Diamagnetism and the Landau bound combined

(a) A particle in the plane has H = Π² + V, where Π = p − A and ħ = 2m = 1. The field curl A is B = 3r + 1, and V = 4r⁴. Enclose its lowest energy E₀ over all angular momenta.
(b) As in (a), with B = 3r + 4.
(c) As in (a), with B = 3r + 6.

Bounds are rounded outwards (lower ones down, upper ones up). Gaps and percentages come from the rounded numbers as printed.

(a) As [Π₁, Π₂] = iB, Π² − B is a square. By the diamagnetic inequality also Π² ≥ div W − W² for any radial field W, with div W = W′ + W/r. Mixing them in shares θ and 1 − θ gives H ≥ U = V + θB + (1 − θ)(div W − W²).

θ = 1 has U = 4r⁴ + 3r + 1, and so E₀ ≥ 1.

θ = 0 with W = r²/2 + 7r/4 has
  U = 4r⁴ + (−r⁴/4 − 7r³/4 − 49r²/16 + 3r/2 + 7/2) = 15r⁴/4 − 7r³/4 − 49r²/16 + 3r/2 + 7/2
  U − 53/16 = 15r⁴/4 − 7r³/4 − 49r²/16 + 3r/2 + 3/16 = (r − 3/4)²(15r²/4 + 31r/8 + 101/832) + (27/52)(r − 23/48)² ≥ 0
so E₀ ≥ 53/16 > 3.312.

θ = 1/4 with W = r²/2 + 9r/4 has
  U = 4r⁴ + (1/4)(3r + 1) + (3/4)(−r⁴/4 − 9r³/4 − 81r²/16 + 3r/2 + 9/2) = 61r⁴/16 − 27r³/16 − 243r²/64 + 15r/8 + 29/8
  U − 3319/1000 = (r − 4/5)²(61r²/16 + 353r/80 + 581/1600) + (23/50)(r − 2/5)² ≥ 0
so E₀ ≥ 3319/1000 = 3.319.

Upper bound. Take A azimuthal, of size r² + r/2. Radial states see the potential 5r⁴ + r³ + r²/4. The state ψ = e^(−a²r²/2) has ⟨rⁿ⁺²⟩/⟨rⁿ⟩ = (n + 2)/(2a²) and ⟨r⟩ = √π/(2a), and kinetic energy a². So ⟨H⟩ = a² + 10/a⁴ + 3√π/(4a³) + 1/(4a²), which has a minimum near a = 1.70, and a = 5/3 gives E₀ ≤ 25/9 + 162/125 + 81√π/500 + 9/100 < 4.451.

So 3.319 ≤ E₀ ≤ 4.451, a gap of 33% of ⟨Π²⟩ (3.45). Numerically (uncertified) E₀ ≈ 4.3896. On the same scale the lower bounds 1.000, 3.312 and 3.319 miss it by 98%, 31% and 31%, and the upper by 1.8%.

(b) θ = 1 has U = 4r⁴ + 3r + 4, and so E₀ ≥ 4.

θ = 0 with W = 2r²/3 + 5r/3 has
  U = 4r⁴ + (−4r⁴/9 − 20r³/9 − 25r²/9 + 2r + 10/3) = 32r⁴/9 − 20r³/9 − 25r²/9 + 2r + 10/3
  U − 10/3 = 32r⁴/9 − 20r³/9 − 25r²/9 + 2r = r(r − 2/3)²(32r/9 + 14/27) + 2r(r − 11/12)² + 173r/1944 ≥ 0
so E₀ ≥ 10/3 > 3.33.

θ = 3/4 with W = 19r/5 + 1/5 has
  U = 4r⁴ + (3/4)(3r + 4) + (1/4)(−361r²/25 − 38r/25 + 189/25 + 1/(5r)) = 4r⁴ − 361r²/100 + 187r/100 + 489/100 + 1/(20r)
  r(U − 21/4) = 4r⁵ − 361r³/100 + 187r²/100 − 9r/25 + 1/20 = (r − 1/2)²[(64/125)(r − 5/8)² + 4r³ + 436r²/125] + 3r³/100 + 3r²/100 ≥ 0
so E₀ ≥ 21/4 = 5.25.

Upper bound. Take A azimuthal, of size r² + 2r. Radial states see the potential 5r⁴ + 4r³ + 4r². The state ψ = e^(−a²r²/2) has ⟨rⁿ⁺²⟩/⟨rⁿ⟩ = (n + 2)/(2a²) and ⟨r⟩ = √π/(2a), and kinetic energy a². So ⟨H⟩ = a² + 10/a⁴ + 3√π/a³ + 4/a², which has a minimum near a = 1.92, and a = 15/8 gives E₀ ≤ 225/64 + 8192/10125 + 512√π/1125 + 256/225 < 6.27.

So 5.25 ≤ E₀ ≤ 6.27, a gap of 18% of ⟨Π²⟩ (5.66). Numerically (uncertified) E₀ ≈ 6.230. On the same scale the lower bounds 4.00, 3.33 and 5.25 miss it by 39%, 51% and 17%, and the upper by 0.71%.

(c) θ = 1 has U = 4r⁴ + 3r + 6, and so E₀ ≥ 6.

θ = 0 with W = 2r has
  U = 4r⁴ + (4 − 4r²) = 4r⁴ − 4r² + 4
  U − 3 = 4r⁴ − 4r² + 1 = 4(r² − 1/2)² ≥ 0
so E₀ ≥ 3.

θ = 9/10 with W = 6r + 1/2 has
  U = 4r⁴ + (9/10)(3r + 6) + (1/10)(−36r² − 6r + 47/4 + 1/(2r)) = 4r⁴ − 18r²/5 + 21r/10 + 263/40 + 1/(20r)
  r(U − 281/40) = 4r⁵ − 18r³/5 + 21r²/10 − 9r/20 + 1/20 = (r − 1/2)²[(5/4)(r − 2/5)² + 4r³ + 47r²/20] + 2r⁴/5 ≥ 0
so E₀ ≥ 281/40 > 7.02.

Upper bound. Take A azimuthal, of size r² + 3r. Radial states see the potential 5r⁴ + 6r³ + 9r². The state ψ = e^(−a²r²/2) has ⟨rⁿ⁺²⟩/⟨rⁿ⟩ = (n + 2)/(2a²) and ⟨r⟩ = √π/(2a), and kinetic energy a². So ⟨H⟩ = a² + 10/a⁴ + 9√π/(2a³) + 9/a², which has a minimum near a = 2.10, and a = 13/6 gives E₀ ≤ 169/36 + 12960/28561 + 972√π/2197 + 324/169 < 7.85.

So 7.02 ≤ E₀ ≤ 7.85, a gap of 11% of ⟨Π²⟩ (7.40). Numerically (uncertified) E₀ ≈ 7.809. On the same scale the lower bounds 6.00, 3.00 and 7.02 miss it by 24%, 65% and 11%, and the upper by 0.55%.